Proving the ground-state spin of a seven-site cluster with nine bonds as the repulsion varies

The seven sites have one orbital each, and the nine bonds are 1–2–3–4–5, 1–4, 1–6, 1–7, 2–5 and 3–5. The Hamiltonian is H = −Σ tᵢⱼhᵢⱼ + U Σ nᵢ↑nᵢ↓, where hᵢⱼ = Σσ (c†ᵢσ cⱼσ + h.c.) hops along a bond. The hopping tᵢⱼ is 1.5 on 1–2 and 1–4, and 1 on the other bonds.

E(S) is the finite model's lowest energy with seven electrons and total spin S. Which spin is lowest at each point of 1.5 ≤ U ≤ 12?

Lower bounds are rounded down, intervals where the spin is proved are rounded inwards, and those that contain a crossing outwards. Percentages come from the printed intervals.

The one-electron levels are −3.345, −1.262, 0 (twice), 0.638, 1 and 2.969, so seven free electrons leave an open shell, with three in the two orbitals at 0. Values on a grid prove nothing in between, but each E is a minimum of functions linear in U, and so is concave. It therefore lies above the chord through any two lower bounds, between their points, and below the straight line ⟨H(U)⟩ of any one trial state, whose slope is that state's number of doubly occupied sites. The lower bounds below come from verified Cholesky factorizations (the numbers of multiplets are 784 for S = 1/2 and 392 for S = 3/2; 2.6 s in all), and the lines from the lowest state at each point, rounded upwards.

U | E(1/2) ≥ | line above E(1/2) | E(3/2) ≥ | line above E(3/2) | other spins ≥
1.5 | −6.8993 | −8.8685 + 1.3129U | −6.7692 | −8.3825 + 1.0756U | −5.1736
2.2 | −6.0559 | −8.4762 + 1.1002U | −6.0596 | −8.1541 + 0.9521U | −4.6918
3 | −5.2621 | −7.9366 + 0.8916U | −5.3530 | −7.8005 + 0.8159U | −4.1873
4 | −4.4863 | −6.8072 + 0.5803U | −4.6156 | −7.2673 + 0.663U | −3.6317
5.5 | −3.7384 | −6.087 + 0.4271U | −3.7645 | −6.4134 + 0.4817U | −2.9554
6 | −3.5349 | −5.8619 + 0.3879U | −3.5359 | −6.1386 + 0.4339U | −2.7689
6.5 | −3.3498 | −5.646 + 0.3533U | −3.3298 | −5.8744 + 0.3915U | −2.5998
8 | −2.8849 | −5.0557 + 0.2714U | −2.8217 | −5.1588 + 0.2922U | −2.1814
10 | −2.4213 | −4.397 + 0.1976U | −2.3309 | −4.3862 + 0.2056U | −1.7805
12 | −2.0781 | −3.8642 + 0.1489U | −1.9785 | −3.7879 + 0.1508U | −1.4974

The lines above E(1/2) from U = 10 and 12 meet at U ≈ 10.9405, at a height of −2.2352. The nearest rival chord, under E(3/2), is at −2.1652 there and clears both ends too, so S = 1/2 on that whole interval. Between U = 1.5 and 2.2, the chord under E(3/2) minus the line −8.8685 + 1.3129U above E(1/2) goes from 0.12995 to −0.07948, which gives S = 1/2 from 1.5 up to 1.934. Between U = 2.2 and 1.5, the chord under E(1/2) minus the line −8.1541 + 0.9521U above E(3/2) goes from 0.00358 to −0.17335, which gives S = 3/2 from 2.2 down to 2.186. The points were chosen one at a time, each near the middle of a long stretch that was still open. Using every interval's chords and the lines from its two ends, they decide this much:

point added | proved | share of the range left open
1.5 and 12 | S = 1/2 on (1.5, 1.65) and (11.68, 12) | 96%
8 | S = 1/2 on (1.5, 1.68), (7.82, 9.03) and (10.41, 12) | 72%
4 | S = 1/2 on (1.5, 1.78), (7.65, 9.03) and (10.41, 12); S = 3/2 on (3.58, 4.49) | 60%
6 | S = 1/2 on (1.5, 1.787), (7.268, 9.036) and (10.403, 12); S = 3/2 on (3.574, 4.688) and (5.993, 6.002) | 55%
3 | S = 1/2 on (1.5, 1.852), (7.268, 9.036) and (10.403, 12); S = 3/2 on (2.671, 4.688) and (5.993, 6.002) | 45%
10 | S = 1/2 on (1.5, 1.852) and (7.268, 12); S = 3/2 on (2.671, 4.688) and (5.993, 6.002) | 32%
5.5 | S = 1/2 on (1.5, 1.852) and (7.268, 12); S = 3/2 on (2.671, 6.002) | 20%
6.5 | S = 1/2 on (1.5, 1.852) and (6.058, 12); S = 3/2 on (2.671, 6.004) | 8.3%
2.2 | S = 1/2 on (1.5, 2.155) and (6.058, 12); S = 3/2 on (2.186, 6.004) | 0.81%

The doublet and the quartet cross somewhere in 2.155 ≤ U ≤ 2.186. At U = 2.2 their lines' slopes are 1.1002 and 0.9521, so raising U favours the quartet. The quartet and the doublet cross somewhere in 6.004 ≤ U ≤ 6.058. At U = 6 their lines' slopes are 0.4339 and 0.3879, so raising U favours the doublet.